Moment hierarchy for the spin-1 Heisenberg model on the hyperhoneycomb lattice, J = (0.5, 1)

Spins 1 sit on the infinite hyperhoneycomb lattice (the three-coordinated net (10,3)-b). Its 3D cell has four sites (A1 to A4), and A2(0,1,0) is A2 shifted by (0,1,0) cells. Each cell's six bonds form two symmetry classes:
class 1, J₁ = 0.5: A1–A4, A2–A3 (making dimers)
class 2, J₂ = 1: A1–A2, A1–A2(0,1,0), A3–A4(0,0,−1), A3–A4(1,0,−1) (making chains)
H = Σ J Sᵢ·Sⱼ counts each bond once, with ħ = 1. Bound the ground-state energy per site, e.

Bounds and proved ranges are rounded outwards (lower ends down, upper ends up), and a tiny safety margin can shift even round values. Gaps and percentages come from the printed numbers.

Let c₁, c₂ be the means of ⟨S·S⟩ over each class. Then e = 0.25 c₁ + c₂. Squares give a first bound. Their four-spin terms cancel by S×S = iS, and an unbonded pair is given its extreme S·S.
Let S be A1's spin, and L₁ the spin of A4 and L₂ the sum over A2, A2(0,1,0). For U = −3.37 S − 0.46 L₁ − L₂ + iS×(0.46 L₁ + L₂) and V = 3.37 + S·(0.46 L₁ + L₂),
  0 ≤ U†·U + V² = 34.0707 + 8.6664 S·L₁ + 17.22 S·L₂ + 0.6348 L₁² + 2.76 L₁·L₂ + 3L₂².
On average S·L₁ = c₁, S·L₂ = 2c₂, L₁² = 2, L₁·L₂ ≤ 2 and L₂² ≤ 6, so 8.6664 c₁ + 34.44 c₂ ≥ −58.8603.
Multiplying by 0.02904 gives e ≥ −1.70931 + R, with the remainder R = −0.00168 c₁ − 0.00014 c₂ (rounded away from zero). Since c₁ ≤ 1 and c₂ ≤ 1, R ≥ −0.00182. So e ≥ −1.7112.

Any state bounds e from above. These repeat a unit along the given cell vectors, perhaps with commuting or disjoint gates on top, so that interval arithmetic can evaluate them on the infinite lattice.
optimized unit | repeated by | e ≤
four unentangled spins | (1,0,0) (0,1,0) (0,0,1) | −1.25 + 10⁻⁶
four spins with 6 commuting gates exp(−iθSᶻSᶻ), one a bond, in local axes | (1,0,0) (0,1,0) (0,0,1) | −1.4970
two 10-site clusters | (2,1,−1) (2,−1,0) (1,2,0) | −1.4852
two 10-site clusters joined by three 3-site gates | (2,1,0) (1,1,−1) (1,−2,0) | −1.5163

The matrix ⟨P†Q⟩ over any list of operators is positive semidefinite in every state. A ground state averaged over symmetries keeps its energy, so entries can be equated under translations and 16 point operations, and many vanish or coincide by spin symmetries and time reversal. Optimizing over the remaining entries, or moments, is a semidefinite program, whose dual certificate is verified in interval arithmetic. The list is centred on A1, with 1 included, and reach is the sum of an operator's sites' distances from the centre, in bonds. For example, with A1, A4, A2 as sites 0 to 2, the matrix's real part, summed over components, includes
P \ Q | S₀ | S₁ | S₂ | iS₀×S₁ | iS₀×S₂
S₀ | 2 | c₁ | c₂ | −c₁ | −c₂
S₁ | c₁ | 2 | ⟨S₁·S₂⟩ | c₁ | 0
S₂ | c₂ | ⟨S₁·S₂⟩ | 2 | 0 | c₂
iS₀×S₁ | −c₁ | c₁ | 0 | 4 − c₁ − ⟨(S₀·S₁)²⟩ | 2⟨S₁·S₂⟩ − Re⟨(S₀·S₁)(S₀·S₂)⟩
iS₀×S₂ | −c₂ | 0 | c₂ | 2⟨S₁·S₂⟩ − Re⟨(S₀·S₁)(S₀·S₂)⟩ | 4 − c₂ − ⟨(S₀·S₂)²⟩

rung | operators added (how many) | moments | e ≥ | relative gap to −1.5163 | uncertified c₁, c₂ | seconds
1 | Sᵢ to reach 1 (4) | 4 | −2.5001 | 65% | −2.00, −2.00 | <0.1
2 | Sᵢ to reach 6 (140) | 205 | −2.5001 | 65% | −2.00, −2.00 | 0.3
3 | Sᵢ·Sⱼ on bonds to reach 5 (21) | 243 | −2.5001 | 65% | −2.00, −2.00 | 0.3
4 | Sᵢ×Sⱼ on bonds to reach 7 (45) | 413 | −1.6100 | 6.2% | −0.98, −1.36 | 0.8
5 | rank-2 SᵢSⱼ on bonds to reach 5 (21) | 413 | −1.6100 | 6.2% | −0.98, −1.36 | 0.6
6 | products of spins two steps apart to reach 4 (72) | 848 | −1.5920 | 5.0% | −0.96, −1.35 | 1
7 | three-spin products to reach 3 (36) | 1373 | −1.5794 | 4.2% | −0.95, −1.34 | 2
8 | Sᵢ to reach 7 (217); Sᵢ·Sⱼ on bonds to reach 13 (261); Sᵢ×Sⱼ on bonds to reach 11 (159); rank-2 SᵢSⱼ on bonds to reach 13 (261); products of spins two steps apart to reach 6 (162); three-spin products to reach 8 (120) | 6006 | −1.5742 | 3.8% | −0.94, −1.34 | 110
Rank 2 is the symmetric traceless part of the tensor product, and pairs two steps apart get all three products. Three-spin products live on connected triples, as Sᵢ(Sⱼ·Sₖ) and Sᵢ·(Sⱼ×Sₖ). The levels of a two-arm star require 2c₂ ≥ −3, but rungs 1, 2 and 3 have −4.00, −4.00 and −4.00. Rung 4 has −2.72.

Starting from rung 7's −1.5794, each group of operators is either dropped or extended by one shell, and the extensions' gains were used to choose rung 8:
operators | e ≥ if dropped | next reach (how many) | moments | e ≥ if extended
Sᵢ | −1.6273 | 7 (217) | 1720 | −1.5786
Sᵢ·Sⱼ on bonds | −1.5888 | 7 (45) | 1476 | −1.5794
Sᵢ×Sⱼ on bonds | −1.6207 | 9 (93) | 1697 | −1.5780
rank-2 SᵢSⱼ on bonds | −1.5794 | 7 (45) | 1476 | −1.5794
products of spins two steps apart | −1.5885 | 6 (162) | 1902 | −1.5781
three-spin products | −1.5920 | 5 (48) | 1518 | −1.5791
Dropping Sᵢ costs most, 0.0479 or 76% of that rung's gap.

Rung 8 raises the −1.7112 worked out above to −1.5742, with a separate certificate that isn't printed. So −1.5742 ≤ e ≤ −1.5163, which is 0.2663 to 0.3242 below the unentangled state's −1.25. Quantum Monte Carlo on 1024 sites at temperature 1/20 gives an uncertified −1.5500 ± 0.0003, 42% of the way from the lower bound to the upper. Minimizing and maximizing a mean under rung 7 and e ≤ −1.5163 bounds it too.
symmetry-averaged mean | rung 8, uncertified | best trial state | proved range
c₁ | −0.938 | −0.721 | −1.336 to −0.401
c₂ | −1.339 | −1.336 | −1.416 to −1.182
S·S on A1–A3 (2 steps) | 0.730 | not run | 0.286 to 0.945
S·S on A1–A1(0,1,0) (2 steps) | 0.839 | not run | 0.537 to 0.978
S·S on A1–A4(1,0,0) (3 steps) | −0.691 | not run | −1.034 to −0.132
S·S on A1–A4(0,0,−1) (3 steps) | −0.689 | not run | −1.014 to −0.083
S·S on A1–A1(1,0,0) (4 steps) | 0.665 | not run | not run

At other values of J₁, rung 7 and a state with commuting gates, its repeating unit and angles chosen afresh for each row, give these bounds, beside the rung's uncertified means:
J₁ | e ≥ | e ≤ | relative gap | c₁ | c₂ | S·S on A1–A3
−0.1 | −1.4356 | −1.3166 | 9.0% | 0.35 | −1.42 | −0.35
0.1 | −1.4360 | −1.3175 | 9.0% | −0.38 | −1.42 | 0.35
0.3 | −1.4943 | −1.4024 | 6.6% | −0.74 | −1.38 | 0.62
0.7 | −1.6814 | −1.6003 | 5.1% | −1.09 | −1.30 | 0.79
0.9 | −1.7956 | −1.7115 | 4.9% | −1.19 | −1.26 | 0.82
1.3 | −2.0507 | −1.9532 | 5.0% | −1.35 | −1.17 | 0.82